The monomer–dimer gas on the face-centred cubic lattice with second neighbours

The infinite face-centred cubic lattice with second neighbours has a site at each integer (r₁,r₂,r₃). Sites that differ by (1,0,0), (0,1,0), (0,0,1), (1,−1,0), (1,0,−1) or (0,1,−1) share a bond of type 1, and those that differ by (1,−1,−1), (1,−1,1) or (1,1,−1) share a bond of type 2. Dimers cover bonds, no two sharing a site, with activity 2z on type 1 and z on type 2, where z = 1. Bound the pressure p = lim (ln Z)/N per site.

Bounds are rounded outwards (lower ones down, upper ones up), and the gaps between them come from the printed numbers.

By Heilmann–Lieb the matching polynomial's roots are real, with squares x ≤ 4×29 = 116, as a path continues along bonds of total weight at most 29. So p is the mean of g(x) = ½ ln(1 + x), whose derivatives alternate in sign. By Godsil, ⟨xᵏ⟩ counts closed walks of length 2k on the tree of self-avoiding paths, each outward step weighted by its activity over z.

From any site, the paths of 1, 2, … steps weigh 30, 846, 23190, 626454, and the closed walks of 2, 4, … steps 30, 30² + 12×2×28 + 6×29 = 1746, 30³ + 2×30×846 + 12×2×28² + 6×29² + 23190 = 124812, then 9877530 and 830616180.
With 20 rings of 3 bonds per cell, of total weight 112, the mean first departs from that on the tree of all non-reversing paths at k = 3: 125484 − 6×112 = 124812.

For k = 0, 1, …, the moments mₖ = ⟨xᵏ⟩ begin 1, 30, 1746, 124812, 9877530, 830616180, 72717912156. The means of (116 − x)xᵏ begin 86, 1734, 77724, 4600662, 315177300, 23633564724.

A Gauss, Radau or Lobatto rule replaces the spectrum by a few weighted nodes with the same moments up to order K, fixing none, one or both ends of x's range as nodes. The others are the roots of a polynomial that is orthogonal under the weight which vanishes at those ends. The rule integrates a Hermite interpolant of g, whose remainder has one sign, so rules with a node at 0 give lower bounds and the others upper bounds.
K = 1: Lobatto gives (43/58) g(0) + (15/58) g(116), so p ≥ 0.615.
   Gauss gives g(30), so p ≤ 1.717.
K = 2: Radau gives (47/97) g(0) + (50/97) g(291/5), so p ≥ 1.051.
   Radau gives 0.8974 g(867/43) + (423/4121) g(116) ≈ 1.3695 + 0.2444, so p ≤ 1.614.
K = 3: Lobatto gives 0.4079 g(0) + 0.5435 g(762/17) + 0.04860 g(116) ≈ 0 + 1.039 + 0.116, so p ≥ 1.155.
   Gauss, from the roots of 47x² − 4024x + 38658, gives 0.70151 g(11.027) + 0.29849 g(74.590) ≈ 0.872 + 0.646, so p ≤ 1.518.
K = 4: Radau, from the roots of 19329x² − 2177893x + 46337001, gives 0.3183 g(0) + 0.4917 g(28.47) + 0.1900 g(84.21) ≈ 0 + 0.832 + 0.422, so p ≥ 1.254.
   Radau, from the roots of 306459x² − 21740293x + 161377311, gives 0.6259 g(8.423) + 0.34897 g(62.517) + 0.025094 g(116) ≈ 0.7020 + 0.7243 + 0.0598, so p ≤ 1.487.

Gaps are relative to the last row's midpoint, p ≈ 1.38.
K | p ≥ | p ≤ | gap/p
5 | 1.286 | 1.451 | 12%
6 | 1.322 | 1.437 | 8.3%
These rules and 6 exact moments took 1 s. The Mayer series begins 15 − 873/2 + 20802 − 4938765/4 ≈ −1.214×10⁶, with growing terms. Over a range of z, K = 6 gives:
z | p ≥ | p ≤
1/4 | 0.834 | 0.862
1/2 | 1.072 | 1.135
1 | 1.322 | 1.437
2 | 1.580 | 1.759
4 | 1.840 | 2.092
10 | 2.188 | 2.542

The covered share of the sites is ρ = ⟨zx/(1 + zx)⟩. Its derivatives in x alternate too, and the rules without the top node are Padé approximants. These are the first few.
ρ ≤ 30z/(1 + 30z) ≤ 0.9678
ρ ≥ 150z/(5 + 291z) ≥ 0.5067
ρ ≤ (1410z + 38658z²)/(47 + 4024z + 38658z²) ≤ 0.9378
ρ ≥ (579870z + 31588356z²)/(19329 + 2177893z + 46337001z²) ≥ 0.6627
K = 6 gives 0.73 ≤ ρ ≤ 0.91. The Bethe approximation, which ignores rings, gives p ≈ 1.3858, and that is not excluded by the bounds.